Coupled CH₃ tops in 3-methyl-1,2-butadiene

In 3-methyl-1,2-butadiene (SMILES C=C=C(C)C), top 1 is a CH₃ on C and top 2 a CH₃ on C. Let φᵢ be top i's angle from the potential's minimum, right-handed about the bond that points out to it. With pᵢ = −i∂/∂φᵢ, yᵢ = 1 − cos 3φᵢ and sᵢ = sin 3φᵢ, the model on the torus is, in cm⁻¹,

H = 5.43p₁² + 5.43p₂² − 0.04p₁p₂ + 351y₁ + 351y₂ + 41y₁y₂ − 38s₁s₂.

The potential was fitted to MP2/def2-TZVP energies of relaxed structures (rms error 6 cm⁻¹), and the kinetic terms come from the moments of inertia; the rounded numbers define H. Each pᵢ is conserved modulo 3. Let E(σ₁,σ₂) be the lowest level with pᵢ ≡ σᵢ, and bound E(0,0), E(1,0), E(1,1) and E(1,−1) well enough to order them. All claims are about this model, not about experiment.

Bounds, including derived ones and the separated tops' levels, are rounded outwards (lower ones down, upper ones up), unless marked ≈. The percentage comes from the printed numbers.

First separate the tops, using −0.04p₁p₂ ≥ −0.02(p₁² + p₂²), 41y₁y₂ ≥ 0 and −38s₁s₂ ≥ −19(s₁² + s₂²). Then H ≥ h₁ + h₂, with h₁ = 5.41p₁² + 351y₁ − 19s₁² and h₂ the same for top 2. Plane waves with a bounded tail give their two lowest levels from below: h₁ has 85.138 and 250.495 for σ = 0, and 85.138 and 250.474 for σ = ±1. The sum of the two tops' lowest levels bounds a sector's lowest level. The smaller sum with one top excited, β, bounds its next level.

sector | separable bound | β
(0,0) | 170.276 | 335.633
(1,0) | 170.276 | 335.612
(1,1) | 170.276 | 335.612
(1,−1) | 170.276 | 335.612

Against the upper bound E(0,0) ≤ 179.422882 found below, this is 9.15 too low (5.1% of E(0,0), in 400 ms), whereas the product state closest to the last Ritz vector below gives E(0,0) ≤ 179.60, 0.18 higher. Switching on one coupling at a time (uncertified), −0.04p₁p₂ moves the level by −0.00029 and leaves a slack of 0.32; 41y₁y₂ moves the level by 0.71 and leaves a slack of 0.71; −38s₁s₂ moves the level by −0.19 and leaves a slack of 8.1.

In waves with pᵢ = σᵢ + 3kᵢ, the diagonal is the kinetic energy plus 743, and the elements for a step in (p₁, p₂) are −196 for ±(3, 0), −196 for ±(0, 3), 19.75 for ±(3, 3) and 0.75 for ±(3, −3). Keep |kᵢ| ≤ M. The Ritz vector's mean and variance, evaluated exactly, go into Temple's inequality with β. In the table it first beats the separable bound at M = 3, where it is 179.784 − 354.63/(335.633 − 179.784) ≈ 177.51 for E(0,0). Differences between sectors are taken before the levels' bounds are rounded.

M | E(0,0) | E(1,0) − E(0,0) | E(1,1) − E(1,−1) | time
1 | [−119, 256] | [−392, 378] | [−420, 420] | 8 ms
2 | [155, 188] | [−34, 33] | [−38, 38] | 20 ms
3 | [177.5, 179.8] | [−2.7, 2.4] | [−3.4, 3.4] | 30 ms
4 | [179.358, 179.431] | [−0.10, 0.08] | [−0.14, 0.14] | 50 ms
5 | [179.4218, 179.4230] | [−0.0014, 0.0016] | [−0.0025, 0.0025] | 70 ms
6 | [179.422872, 179.422882] | [0.000369, 0.000395] | [−2.4×10⁻⁵, 2.4×10⁻⁵] | 90 ms
7 | [179.422880, 179.422882] | [0.00038522, 0.00038535] | [−1.3×10⁻⁷, 1.3×10⁻⁷] | 100 ms
8 | [179.422881, 179.422882] | [0.00038530, 0.00038531] | [−7.4×10⁻¹⁰, 0.9×10⁻¹⁰] | 200 ms
9 | [179.422881, 179.422882] | [0.00038530, 0.00038531] | [−3.290×10⁻¹⁰, −3.272×10⁻¹⁰] | 200 ms
10 | [179.422881, 179.422882] | [0.00038530, 0.00038531] | [−3.2812×10⁻¹⁰, −3.2811×10⁻¹⁰] | 200 ms

The sign of E(1,0) − E(0,0) is fixed at M = 6 and the sign of E(1,1) − E(1,−1) is fixed at M = 9. The last row's bounds also put E(1,1) − E(1,0) in [0.00038530, 0.00038531], so the order in 3-methyl-1,2-butadiene is E(0,0) < E(1,0) < E(1,1) < E(1,−1). The splitting E(1,0) − E(0,0) is 11.551 to 11.552 MHz. For independent tops the splittings would add; here the mean of E(1,±1) departs from that by an amount in [1.60×10⁻⁹, 1.61×10⁻⁹]. Alone, and uncertified, −0.04p₁p₂ would make E(1,1) − E(1,−1) equal to −1.8×10⁻¹⁰, and −38s₁s₂ to 6.3×10⁻¹².

Gaps and ratios use the printed bounds unless stated. Intermediate decimals and uncertified values are each rounded from full precision. The conclusions use the row M = 10.